Stability against breakup of a negative biexciton with hole mass 1 and electron masses 3, 3 and 2

Five point charges move in continuous three-dimensional space, with H = Σ pᵢ²/2mᵢ + Σᵢ<ⱼ qᵢqⱼ/rᵢⱼ and ħ = 1. Particles 1 to 5 have charges −1, −1, −1, +1, +1 and masses 3, 3, 2, 1, 1. E is the bottom of the spectrum, at zero total momentum, with identical particles symmetric in space. Labels such as 14 name groups of particles. Is there a bound state, and by how much?

All bounds are rounded outwards (lower ones down, upper ones up). Percentages come from the printed numbers and, except the first trial function's, are rounded down.

By the HVZ theorem the continuum starts at the lowest breakup into two fragments. A trial energy proves binding only against lower bounds on those. A fragment with no attraction counts as 0, and a pair with attraction −g/r and ν = 1/mᵢ + 1/mⱼ has −g²/(2ν). Triples are bounded below by a verified local energy (Barta) or by their pairs, and quadruples by a splitting into triples or by H₂'s clamped-nuclei curve. Upper bounds come from Gaussians or from their own breakups. Rounded outwards:
14, 15, 24, 25: g = 1, ν = 4/3, energy −0.375
34, 35: g = 1, ν = 1.5, energy [−0.33334, −0.33333]
124, 125: [−0.40201, −0.40026], at least 6.7% below its pair 14
134, 135, 234, 235: [−0.38386, −0.38134], at least 1.6% below its pair 14
145, 245: [−0.39500, −0.39213], at least 4.5% below its pair 14
345: [−0.35044, −0.34837], at least 4.5% below its pair 34
1234, 1235: [−0.55916, −0.40026]
1245: [−0.85519, −0.78340]
1345, 2345: [−0.81578, −0.73697]

The breakups, up to symmetry, are:
fragments | their charges | energy
1245 + 3 | 0, −1 | [−0.85519, −0.78340]
134 + 25 | −1, 0 | [−0.75886, −0.75634]
1345 + 2 | 0, −1 | [−0.81578, −0.73697]
124 + 35 | −1, 0 | [−0.73535, −0.73359]
1234 + 5 | −2, +1 | [−0.55916, −0.40026]
145 + 23 | +1, −2 | [−0.39500, −0.39213]
345 + 12 | +1, −2 | [−0.35044, −0.34837]
123 + 45 | −3, +2 | 0
The threshold is in [−0.85519, −0.78340].

A first trial function is exp(−Σ aᵢⱼrᵢⱼ²), with a₁₄ = a₁₅ = a₂₄ = a₂₅ = 0.068, a₃₄ = a₃₅ = 8.5×10⁻⁴ and the rest zero. Its kinetic energy is (3/2)Σaν ≈ (3/2)(4 × 0.068 × 4/3 + 2 × 8.5×10⁻⁴ × 1.5) ≈ 0.548. Each ⟨1/r⟩ is √(8/(πΩ)), where Ω is the pair's resistance in a network of conductances aᵢⱼ: Ω₁₂ = 14.71, Ω₁₃ = Ω₂₃ = 595.6, Ω₁₄ = Ω₁₅ = Ω₂₄ = Ω₂₅ = 11.01, Ω₃₄ = Ω₃₅ = 591.9, Ω₄₅ = 14.61. The potential energy is 0.4161 + 2 × 0.06539 − 4 × 0.4809 − 2 × 0.06559 + 0.4175 ≈ −1.090. The total, about −0.542, is 37% short of −0.85519.

Sums of such Gaussians, symmetrized and with every aᵢⱼ locally optimized as a random search adds terms, under a growing cap on their widths, give in ball arithmetic the upper bounds U. Margins are relative, and rounded down.
Gaussians | U | margin below −0.85519 | below −0.78340 (no proof) | seconds
1 | −0.688 | −19.6% | −12.2% | 0.06
4 | −0.762 | −10.9% | −2.74% | 0.3
12 | −0.800 | −6.46% | 2.11% | 0.7
35 | −0.81434 | −4.78% | 3.94% | 1.9
100 | −0.81750 | −4.41% | 4.35% | 5.5
300 | −0.81805 | −4.35% | 4.42% | 30

The best U is 0.035 below the fragments' own upper bound, but two upper bounds prove nothing. Binding stays unproved until 1245 + 3 can be shown to lie above −0.81805. A separate splitting of H into triples gives E ≥ −1.2803, so the binding energy is at most 0.497.

In the last trial state (⟨1/r⟩ is rounded so as to raise the energy, and ⟨r⟩ is uncertified):
pairs | qᵢqⱼ | ⟨1/r⟩ | ⟨r⟩ | ⟨r⟩ of the pair alone
12 | +1 | 0.32513 | 3.82 | –
13, 23 | +1 | 0.27739 | 4.52 | –
14, 15, 24, 25 | −1 | 0.51287 | 3.08 | 2.00
34, 35 | −1 | 0.40407 | 3.87 | 2.25
45 | +1 | 0.34365 | 3.78 | –